Density-matrix bounds for H₂GeNH₂ as it twists about Ge–N, (5e, 5o)

The model geometry is Cs, with these bond lengths in Å: Ge–N 1.84; N–H1, N–H2 1.01; Ge–H3, Ge–H4 1.55. Angles: H1–N–Ge 118°, H3–Ge–N 105°. Dihedrals: H1–N–Ge–H3 169°, H2–N–Ge–H3 −54°. From there the two halves turn rigidly about Ge–N, until the dihedral H1–N–Ge–H3 is θ = 0°, 30°, 60°, 90°, 120°, 150° and 180°. At each point H is the Coulomb Hamiltonian of 5 electrons in the 5 natural orbitals of a doublet CASSCF/def2-SVP solution, with 19 inner orbitals kept full. This finite model is defined by its integrals in double precision, and its lower bounds say nothing about the continuum.

Orbitals at 180° (main atomic weights):
1: σ(N–H2); N 2p 58%, H2 1s 34%
2: σ(Ge–N); N 2p 60%, Ge 4p 19%
3: on Ge; Ge 4p 63%, Ge 4s 19%
4: σ*(Ge–N, N–H2); H2 1s 24%, Ge 4p 20%, N 2s 17%, non-valence 25%
5: σ*(Ge–N, N–H2); H2 1s 31%, N 2p 30%, non-valence 14%

E(θ) is H's lowest doublet eigenvalue, in millihartree (mEh) from −2131.805 hartree. The correlation energy will mean its depth below Φ, the high-spin determinant of these orbitals with most weight in that state. How do the lower bounds hold up along this path, and what do they prove about its shape?

Energy bounds are rounded outwards (lower ones down, upper ones up). The gaps and percentages that follow come from the printed numbers.

⟨H⟩ is linear in the one- and two-electron density matrices (the moments), so its minimum under conditions that every state obeys is a lower bound, here certified in interval arithmetic. The minimizing moments are called the optimum. With annihilators a, occupations n = a†a and their total N, ⟨B†B⟩ ≥ 0 for any linear combination B of monomials aa (D), a†a† (Q) or a†a (G). For aaa (T1) or a†aa (T2), the three-electron terms cancel in ⟨B†B + BB†⟩ ≥ 0. With S_z = S = 1/2, the sum rules are ⟨X(N↑ − 3)⟩ = ⟨X(N↓ − 2)⟩ = ⟨XS₊⟩ = 0 for X = 1 or a†a.

Full CI gives the trial state Ψ, which is numerically exact, so the gaps below are the lower bounds' own slack.
θ | natural occupations | weight of Φ | correlation energy | E ≤
0° | 1.98 1.98 1.00 0.02 0.02 | 0.98 | 41.3 | −37.779
30° | 1.98 1.98 1.00 0.02 0.02 | 0.98 | 41.3 | −37.111
60° | 1.98 1.98 1.00 0.02 0.02 | 0.98 | 41.6 | −35.932
90° | 1.98 1.98 1.00 0.02 0.02 | 0.98 | 42.0 | −36.339
120° | 1.98 1.98 1.00 0.02 0.02 | 0.98 | 42.6 | −39.287
150° | 1.98 1.98 1.00 0.02 0.02 | 0.98 | 43.0 | −42.245
180° | 1.98 1.98 1.00 0.02 0.02 | 0.98 | 43.0 | −42.606

Lower bounds, with each gap as a share of the correlation energy:
θ | DQ | DQG | DQG+T1 | DQG+T1+T2
0° | −116.2 (190%) | −38.894 (2.7%) | −37.997 (0.53%) | −37.823 (0.11%)
30° | −115.4 (190%) | −38.249 (2.8%) | −37.325 (0.52%) | −37.157 (0.11%)
60° | −114.7 (189%) | −37.079 (2.8%) | −36.148 (0.52%) | −35.978 (0.11%)
90° | −116.2 (190%) | −37.491 (2.7%) | −36.562 (0.53%) | −36.381 (0.10%)
120° | −120.2 (190%) | −40.449 (2.7%) | −39.515 (0.54%) | −39.323 (0.085%)
150° | −123.5 (189%) | −43.420 (2.7%) | −42.476 (0.54%) | −42.279 (0.079%)
180° | −123.8 (189%) | −43.769 (2.7%) | −42.835 (0.53%) | −42.642 (0.084%)
mean seconds | 0.07 | 0.1 | 0.2 | 1.3

Next is the DQG optimum, uncertified. An eigenvalue is the least value of a condition's mean square over B with coefficients of norm 1 (– if above −10⁻⁵).
θ | DQG gap | largest difference from Ψ's occupations | T1 eigenvalue | T2 eigenvalue | gap closed by T1
0° | 1.115 | 0.0013 | −0.0019 | −0.0032 | 80%
30° | 1.138 | 0.0013 | −0.0020 | −0.0034 | 81%
60° | 1.147 | 0.0013 | −0.0020 | −0.0034 | 81%
90° | 1.152 | 0.0013 | −0.0019 | −0.0032 | 81%
120° | 1.162 | 0.0013 | −0.0018 | −0.0030 | 80%
150° | 1.175 | 0.0013 | −0.0019 | −0.0031 | 80%
180° | 1.163 | 0.0013 | −0.0020 | −0.0034 | 80%

At 60°, Ψ has the leading weights |22100⟩ 0.980, |20120⟩ 0.0047, |11111⟩ 0.0042 (digits are occupations of that point's natural orbitals, in order). The DQG optimum violates T1, for example on orbitals 1 [σ(N–H2)], 2 [σ(Ge–N)] and 4, 5 [σ*(Ge–N, N–H2)]. Take B₁ = a₅↑a₄↑a₂↓ and B₂ = a₅↓a₅↑a₁↑ (braces are anticommutators).
rounded mean of | Ψ | DQG
{B₁†, B₁} = n₂↓n₄↑n₅↑ + (1−n₂↓)(1−n₄↑)(1−n₅↑) = 1 − n₂↓ − n₄↑ − n₅↑ + n₂↓n₄↑ + n₂↓n₅↑ + n₄↑n₅↑ | 0.0014 | 0.0015
{B₂†, B₂} = n₁↑n₅↑n₅↓ + (1−n₁↑)(1−n₅↑)(1−n₅↓) | 0.0021 | 0.0015
{B₁†, B₂} = −[n₅↑ + (1−n₅↑)]a†₂↓a†₄↑a₅↓a₁↑ = −a†₂↓a†₄↑a₅↓a₁↑ | −0.0015 | −0.0024
In the last column the cross term's size exceeds the Cauchy–Schwarz limit √(0.0015×0.0015) = 0.0015. For B = B₁ + B₂, ⟨B†B + BB†⟩ = 0.0015 + 0.0015 − 2×0.0024 = −0.0018, against 0.0005 in Ψ. Alone, this 2×2 block, the better of two tried, gives E ≥ −37.056, closing 2.0% of the gap.

At 150°, where the DQG gap is largest in mEh, Ψ has the leading weights |22100⟩ 0.978, |20120⟩ 0.0031, |02102⟩ 0.0031. The DQG optimum violates T1, for example on orbitals 1 [σ(N–H2)], 2 [σ(Ge–N)] and 4, 5 [σ*(Ge–N, N–H2)]. Take B₁ = a₅↓a₅↑a₂↓, B₂ = a₅↓a₄↑a₂↓ and B₃ = a₅↓a₅↑a₁↓.
rounded mean of | Ψ | DQG
{B₁†, B₁} = n₂↓n₅↑n₅↓ + (1−n₂↓)(1−n₅↑)(1−n₅↓) = 1 − n₂↓ − n₅↑ − n₅↓ + n₂↓n₅↑ + n₂↓n₅↓ + n₅↑n₅↓ | 0.0092 | 0.0090
{B₂†, B₂} = n₂↓n₄↑n₅↓ + (1−n₂↓)(1−n₄↑)(1−n₅↓) | 0.0053 | 0.0048
{B₃†, B₃} = n₁↓n₅↑n₅↓ + (1−n₁↓)(1−n₅↑)(1−n₅↓) | 0.0031 | 0.0025
{B₁†, B₂} = [n₂↓n₅↓ − (1−n₂↓)(1−n₅↓)]a†₅↑a₄↑ = −(1 − n₂↓ − n₅↓)a†₅↑a₄↑ | −0.0037 | −0.0037
{B₁†, B₃} = [n₅↑n₅↓ − (1−n₅↑)(1−n₅↓)]a†₂↓a₁↓ = −(1 − n₅↑ − n₅↓)a†₂↓a₁↓ | −0.0039 | −0.0044
{B₂†, B₃} = [n₅↓ + (1−n₅↓)]a†₂↓a†₄↑a₅↑a₁↓ = a†₂↓a†₄↑a₅↑a₁↓ | −0.0004 | −0.0009
For B = B₁ + B₂ + 2B₃, the last column gives ⟨B†B + BB†⟩ = 0.0090 + 0.0048 + 4×0.0025 − 2×0.0037 − 4×0.0044 − 4×0.0009 = −0.0048, against 0.0023 in Ψ. Alone, this 3×3 block gives E ≥ −43.380, closing 3.4% of the gap.

That optimum also violates T2, for example on orbitals 1 [σ(N–H2)] and 4, 5 [σ*(Ge–N, N–H2)]. Take B₁ = a†₄↓a₄↑a₁↑ and B₂ = a†₄↓a₅↑a₁↑.
rounded mean of | Ψ | DQG
{B₁†, B₁} = n₁↑n₄↑(1−n₄↓) + (1−n₁↑)(1−n₄↑)n₄↓ = n₄↓ + n₁↑n₄↑ − n₁↑n₄↓ − n₄↑n₄↓ | 0.00574 | 0.00511
{B₂†, B₂} = n₁↑(1−n₄↓)n₅↑ + (1−n₁↑)n₄↓(1−n₅↑) | 0.00390 | 0.00342
{B₁†, B₂} = [n₁↑(1−n₄↓) − (1−n₁↑)n₄↓]a†₄↑a₅↑ = (n₁↑ − n₄↓)a†₄↑a₅↑ | 0.00461 | 0.00458
In the last column the cross term's size exceeds the Cauchy–Schwarz limit √(0.00511×0.00342) = 0.00418. For B = B₁ − B₂, ⟨B†B + BB†⟩ = 0.00511 + 0.00342 − 2×0.00458 = −0.00063, against 0.00042 in Ψ. Alone, this 2×2 block gives E ≥ −43.385, closing 3.0% of the gap.

At 180°, Ψ has the leading weights |22100⟩ 0.978, |11111⟩ 0.0034, |20120⟩ 0.0034. The DQG optimum violates T1, for example on orbitals 1 [σ(N–H2)], 2 [σ(Ge–N)] and 4, 5 [σ*(Ge–N, N–H2)]. Take B₁ = a₅↓a₅↑a₂↓, B₂ = a₅↓a₄↑a₂↓ and B₃ = a₅↓a₅↑a₁↓.
rounded mean of | Ψ | DQG
{B₁†, B₁} = n₂↓n₅↑n₅↓ + (1−n₂↓)(1−n₅↑)(1−n₅↓) = 1 − n₂↓ − n₅↑ − n₅↓ + n₂↓n₅↑ + n₂↓n₅↓ + n₅↑n₅↓ | 0.0096 | 0.0095
{B₂†, B₂} = n₂↓n₄↑n₅↓ + (1−n₂↓)(1−n₄↑)(1−n₅↓) | 0.0055 | 0.0048
{B₃†, B₃} = n₁↓n₅↑n₅↓ + (1−n₁↓)(1−n₅↑)(1−n₅↓) | 0.0027 | 0.0019
{B₁†, B₂} = [n₂↓n₅↓ − (1−n₂↓)(1−n₅↓)]a†₅↑a₄↑ = −(1 − n₂↓ − n₅↓)a†₅↑a₄↑ | 0.0034 | 0.0033
{B₁†, B₃} = [n₅↑n₅↓ − (1−n₅↑)(1−n₅↓)]a†₂↓a₁↓ = −(1 − n₅↑ − n₅↓)a†₂↓a₁↓ | 0.0034 | 0.0039
{B₂†, B₃} = [n₅↓ + (1−n₅↓)]a†₂↓a†₄↑a₅↑a₁↓ = a†₂↓a†₄↑a₅↑a₁↓ | −0.0009 | −0.0015
For B = B₁ − B₂ − 2B₃, the last column gives ⟨B†B + BB†⟩ = 0.0095 + 0.0048 + 4×0.0019 − 2×0.0033 − 4×0.0039 − 4×0.0015 = −0.0063, against 0.0019 in Ψ. Alone, this 3×3 block gives E ≥ −43.723, closing 4.0% of the gap.

That optimum also violates T2, for example on orbitals 1 [σ(N–H2)], 2 [σ(Ge–N)] and 5 [σ*(Ge–N, N–H2)]. Take B₁ = a†₂↓a₅↑a₁↑ and B₂ = a†₁↓a₅↑a₁↑.
rounded mean of | Ψ | DQG
{B₁†, B₁} = n₁↑(1−n₂↓)n₅↑ + (1−n₁↑)n₂↓(1−n₅↑) = n₂↓ − n₁↑n₂↓ + n₁↑n₅↑ − n₂↓n₅↑ | 0.0046 | 0.0040
{B₂†, B₂} = n₁↑(1−n₁↓)n₅↑ + (1−n₁↑)n₁↓(1−n₅↑) | 0.0011 | 0.0009
{B₁†, B₂} = −[n₁↑n₅↑ − (1−n₁↑)(1−n₅↑)]a†₁↓a₂↓ = (1 − n₁↑ − n₅↑)a†₁↓a₂↓ | −0.0020 | −0.0025
In the last column the cross term's size exceeds the Cauchy–Schwarz limit √(0.0040×0.0009) = 0.0019. For B = B₁ + 2B₂, ⟨B†B + BB†⟩ = 0.0040 + 4×0.0009 − 4×0.0025 = −0.0024, against 0.0010 in Ψ. Alone, this 2×2 block gives E ≥ −43.761, closing 0.7% of the gap.

One point's lower bound and another's upper bound enclose E(60°) − E(180°), which the trial energies put at 6.674.
conditions | at least | at most | width over that
DQG | −37.079 − (−42.606) = 5.527 | −35.932 − (−43.769) = 7.837 | 35%
DQG+T1 | −36.148 − (−42.606) = 6.458 | −35.932 − (−42.835) = 6.903 | 6.7%
DQG+T1+T2 | −35.978 − (−42.606) = 6.628 | −35.932 − (−42.642) = 6.71 | 1.2%
DQG+T1 proves that 180° is the lowest of these points in this orbital space, whereas DQG cannot rule out 150°.